Entropy of a five-state model with exclusions up to second neighbours on the square lattice

Each site of the infinite square lattice is in one of the states a, b, c, d, e. Horizontal, vertical and diagonal neighbours must form one of the pairs aa, ab, ac, ad, bb, be, in either order. All allowed configurations have weight 1. Bound κ = lim Z^(1/N), where Z sums these weights on a rectangle of N sites with free boundaries. The entropy per site is ln κ.

Bounds are rounded outwards (lower ones down, upper ones up). Gaps and percentages come from the printed numbers.

Let λₙ and μₙ be the growth factors of Z per row on an open strip and on a cylinder, with rows of n sites. Building Z column by column instead uses a matrix S that is symmetric, because the weights are mirror symmetric. Rayleigh's principle for S, with half of a strip as trial vector, gives κ^(n−m) ≥ λₙ/λₘ for odd m < n, and tr Sⁿ gives κⁿ ≤ μₙ for even n (Calkin–Wilf).

Each growth factor is the top eigenvalue of a transfer matrix T. Rows equivalent under spatial symmetry or exchanging c with d form one class, as do those joined by a slash, which continue alike. Entry (i, j) sums the weights of all rows of class j that can follow one of class i. Rows that are forbidden, or that nothing can follow, are left out.

Strip of 1, on a, b, c, e: T = [1 1 2 0; 1 1 0 1; 1 0 0 0; 0 1 0 0] has the characteristic factor x⁴ − 2x³ − 3x² + 3x + 2, so λ₁ ≈ 2.5962.
Strip of 2, on aa, ab, ac, bb, be: T = [1 2 4 1 0; 1 2 0 1 0; 1 0 0 0 0; 1 2 0 1 2; 0 0 0 1 0] maps (35, 28, 8, 31, 7) to (154, 122, 35, 136, 31), so 122/28 ≤ λ₂ ≤ 31/7. Numerically, λ₂ ≈ 4.3798. Closing it changes nothing, so μ₂ = λ₂.
Strip of 3, on aaa, aab, aac, aba/bab, abb, abe, aca/cac/cad, bac, bbb, bbe, beb/ebe: T = [1 2 4 2 2 0 6 4 1 0 0; 1 2 2 2 2 0 0 2 1 0 0; 1 1 2 0 0 0 0 0 0 0 0; 1 2 0 2 2 0 0 0 1 0 0; 1 2 0 2 2 1 0 0 1 1 0; 0 0 0 0 1 0 0 0 1 0 0; 1 0 0 0 0 0 0 0 0 0 0; 1 1 0 0 0 0 0 0 0 0 0; 1 2 0 2 2 2 0 0 1 2 2; 0 0 0 0 1 0 0 0 1 1 0; 0 0 0 0 0 0 0 0 1 0 0] maps (45, 37, 12, 32, 34, 8, 5, 9, 37, 9, 4) to (402, 330, 106, 288, 305, 71, 45, 82, 330, 80, 37), so 106/12 ≤ λ₃ ≤ 37/4. Numerically, λ₃ ≈ 8.9479.
Cylinder of 3, on aaa, aab/abb, aac, bbb, bbe: T = [1 6 6 1 0; 1 6 0 1 0; 1 0 0 0 0; 1 6 0 1 3; 0 0 0 1 0] maps (8, 7, 1, 8, 1) to (64, 58, 8, 61, 8), so 61/8 ≤ μ₃ ≤ 58/7. Numerically, μ₃ ≈ 8.1467.
Cylinder of 4, on aaaa, aaab, aaac, aabb/abab, abac, abbb, abeb, acac/acad, bbbb, bbbe, bebe: T = [1 4 8 6 8 4 0 8 1 0 0; 1 4 2 6 2 4 0 0 1 0 0; 1 1 2 0 0 0 0 0 0 0 0; 1 4 0 6 0 4 0 0 1 0 0; 1 1 0 0 0 0 0 0 0 0 0; 1 4 0 6 0 4 1 0 1 1 0; 0 0 0 0 0 1 0 0 1 0 0; 1 0 0 0 0 0 0 0 0 0 0; 1 4 0 6 0 4 4 0 1 4 2; 0 0 0 0 0 1 0 0 1 1 0; 0 0 0 0 0 0 0 0 1 0 0], so μ₄ ≈ 16.449.

Each eigenvalue lies between a Rayleigh quotient and the largest ratio (Tv)ᵢ/vᵢ of a positive vector (Collatz–Wielandt), and what follows uses those enclosures unrounded, or the exact values. The table takes the best m, and gives the least gap so far in ln κ over the entropy, Δ ≈ 0.699 per site. The time at n = 5 includes finding μ₅.
n | m | κ ≥ | κ ≤ | gap/Δ | time
2 | 1 | 1.6870 | 2.0929 | 31% | <0.01 s
3 | 1 | 1.8565 | – | 17% | <0.01 s
4 | 3 | 1.9908 | 2.0139 | 1.7% | <0.01 s
5 | 3 | 2.0022 | – | 0.83% | 0.02 s
6 | 5 | 2.0111 | 2.0124 | 0.092% | 0.2 s
7 | 5 | 2.01179 | – | 0.043% | 0.3 s
8 | 7 | 2.012258 | 2.012329 | 0.0050% | 7 s

Parity matters here: λ₃/λ₂ = 2.043 exceeds κ and μ₃^(1/3) = 2.01215 is below κ.

Altogether 0.699257 ≤ ln κ ≤ 0.699293. Averaging each interaction independently, like Pauling, gives κ ≈ 5 × (2/5)² × 4/25 = 0.12800, whose logarithm lies 394% of Δ below the lower bound.